Width of the second band of the optical superlattice 5 cos 6x + 6 cos 8x + 4 cos 10x

An atom on the infinite line has H = −d²/dx² + V with V = 5 cos 6x + 6 cos 8x + 4 cos 10x, of period π, in recoil units. Bound the width of band 2, counting the lowest as 1.

Bounds are rounded outwards (lower ones down, upper ones up). Percentages, and bounds on the width for this V, come from the printed numbers.

V is even, so by Floquet theory gap n lies between the levels aₙ and bₙ that grow out of cos nx and sin nx. Band 2 runs from max(a₁, b₁) to min(a₂, b₂), and bounding all four as below shows that these are b₁ and b₂. Subdividing the period proves V ≥ v = −12.4, against −15 from the amplitudes alone.

b₁ is the lowest level among sin x, sin 3x, sin 5x, …, where
V sin x = −2.5 sin 5x − 0.5 sin 7x + sin 9x + 2 sin 11x
V sin 3x = −2.5 sin 3x − 3 sin 5x − 2 sin 7x + 2.5 sin 9x + 3 sin 11x + 2 sin 13x
V sin 5x = −2.5 sin x − 3 sin 3x − 2 sin 5x + 2.5 sin 11x + 3 sin 13x + 2 sin 15x
Twice the mean of f(H − E)g, for f and g up to sin 5x, is the matrix

  [1 − E, 0, −2.5]
  [0, 6.5 − E, −3]
  [−2.5, −3, 23 − E]

At E = 0.7 its pivots in Gaussian elimination (exact in sign) are 0.300, 5.80 and −0.0851. As one is negative, min–max gives b₁ < 0.7. On the omitted waves H − E ≥ q² + v − E, where q ≥ 7 is the wave number. So the Schur complement is at least the matrix minus Σ uuᵀ/(q² + v − E), with u each wave's column of couplings. For the lower bound take E = 0.6:

omitted | u | denominator
sin 7x | (−0.5, −2, 0) | 49 − 12.4 − 0.6 = 36
sin 9x | (1, 2.5, 0) | 81 − 12.4 − 0.6 = 68
sin 11x | (2, 3, 2.5) | 121 − 12.4 − 0.6 = 108
sin 13x | (0, 2, 3) | 169 − 12.4 − 0.6 = 156
sin 15x | (0, 0, 2) | 225 − 12.4 − 0.6 = 212

The entries that change are
(1, 1): 0.4 − 0.25/36 − 1/68 − 4/108 ≈ 0.341313
(1, 2): 0 − 1/36 − 2.5/68 − 6/108 ≈ −0.120098
(1, 3): −2.5 − 5/108 ≈ −2.546296
(2, 2): 5.9 − 4/36 − 6.25/68 − 9/108 − 4/156 ≈ 5.588003
(2, 3): −3 − 7.5/108 − 6/156 ≈ −3.107906
(3, 3): 22.4 − 6.25/108 − 9/156 − 4/212 ≈ 22.265569

The pivots become 0.341, 5.55 and 0.379. As none is negative, b₁ ≥ 0.6.

b₂ is the lowest level among sin 2x, sin 4x, sin 6x, …, where
V sin 2x = −2.5 sin 4x − 3 sin 6x + 0.5 sin 8x + 3 sin 10x + 2 sin 12x
V sin 4x = −2.5 sin 2x − 3 sin 4x − 2 sin 6x + 2.5 sin 10x + 3 sin 12x + 2 sin 14x
V sin 6x = −3 sin 2x − 2 sin 4x + 2.5 sin 12x + 3 sin 14x + 2 sin 16x
Up to sin 6x the matrix is

  [4 − E, −2.5, −3]
  [−2.5, 13 − E, −2]
  [−3, −2, 36 − E]

At E = 3 its pivots are 1.00, 3.75 and −0.0667. As one is negative, b₂ < 3. For the lower bound take E = 2.77:

omitted | u | denominator
sin 8x | (0.5, 0, 0) | 64 − 12.4 − 2.77 = 48.83
sin 10x | (3, 2.5, 0) | 100 − 12.4 − 2.77 = 84.83
sin 12x | (2, 3, 2.5) | 144 − 12.4 − 2.77 = 128.83
sin 14x | (0, 2, 3) | 196 − 12.4 − 2.77 = 180.83
sin 16x | (0, 0, 2) | 256 − 12.4 − 2.77 = 240.83

The entries that change are
(1, 1): 1.23 − 0.25/48.83 − 9/84.83 − 4/128.83 ≈ 1.08774
(1, 2): −2.5 − 7.5/84.83 − 6/128.83 ≈ −2.63499
(1, 3): −3 − 5/128.83 ≈ −3.03881
(2, 2): 10.23 − 6.25/84.83 − 9/128.83 − 4/180.83 ≈ 10.06434
(2, 3): −2 − 7.5/128.83 − 6/180.83 ≈ −2.09140
(3, 3): 33.23 − 6.25/128.83 − 9/180.83 − 4/240.83 ≈ 33.11511

The pivots become 1.09, 3.68 and 0.353. As none is negative, b₂ ≥ 2.77.

So 2.07 ≤ b₂ − b₁ ≤ 2.4. With other numbers of waves in each sector:

waves | b₁ | b₂ | uncertainty/width | time
1 | [−3.5, 1.1] | [1.0, 4.1] | 353% | 2 ms
2 | [0.32, 1.01] | [2.58, 3.36] | 67% | 2 ms
3 | [0.606, 0.699] | [2.77, 3.00] | 15% | 2 ms
4 | [0.608, 0.691] | [2.77, 3.00] | 14% | 3 ms
5 | [0.612, 0.674] | [2.794, 2.867] | 6.2% | 2 ms
6 | [0.6185, 0.6211] | [2.8000, 2.8041] | 0.31% | 2 ms
7 | [0.61869, 0.61906] | [2.80026, 2.80047] | 0.027% | 2 ms
8 | [0.618712, 0.618768] | [2.80026, 2.80044] | 0.011% | 2 ms
9 | [0.618713, 0.618751] | [2.800269, 2.800333] | 0.0047% | 2 ms
10 | [0.6187140, 0.6187215] | [2.8002707, 2.8002777] | 0.00066% | 2 ms

The width therefore lies in [2.1815492, 2.1815637], about 73% of the free value 4 − 1.

A band's Wannier function is centred on x = 0 if its two edges have the same parity, and on π/2 otherwise (Kohn, Zak). Certified with up to 24 waves, and rounded outwards:

band | bottom | top | centre
1 | a₀ ≥ −0.81 | a₁ ≤ −0.22 | 0
2 | b₁ ≥ 0.61 | b₂ ≤ 2.81 | 0
3 | a₂ ≥ 3.08 | b₃ ≤ 5.72 | π/2
4 | a₃ ≥ 10.76 | b₄ ≤ 13.49 | π/2

Changing one amplitude:

amplitude of cos 10x | width of band 2
−4 | [2.32, 2.33]
0 | [2.27, 2.28]
2 | [2.23, 2.24]
4 | [2.18, 2.19]
8 | [2.05, 2.06]
12 | [1.89, 1.90]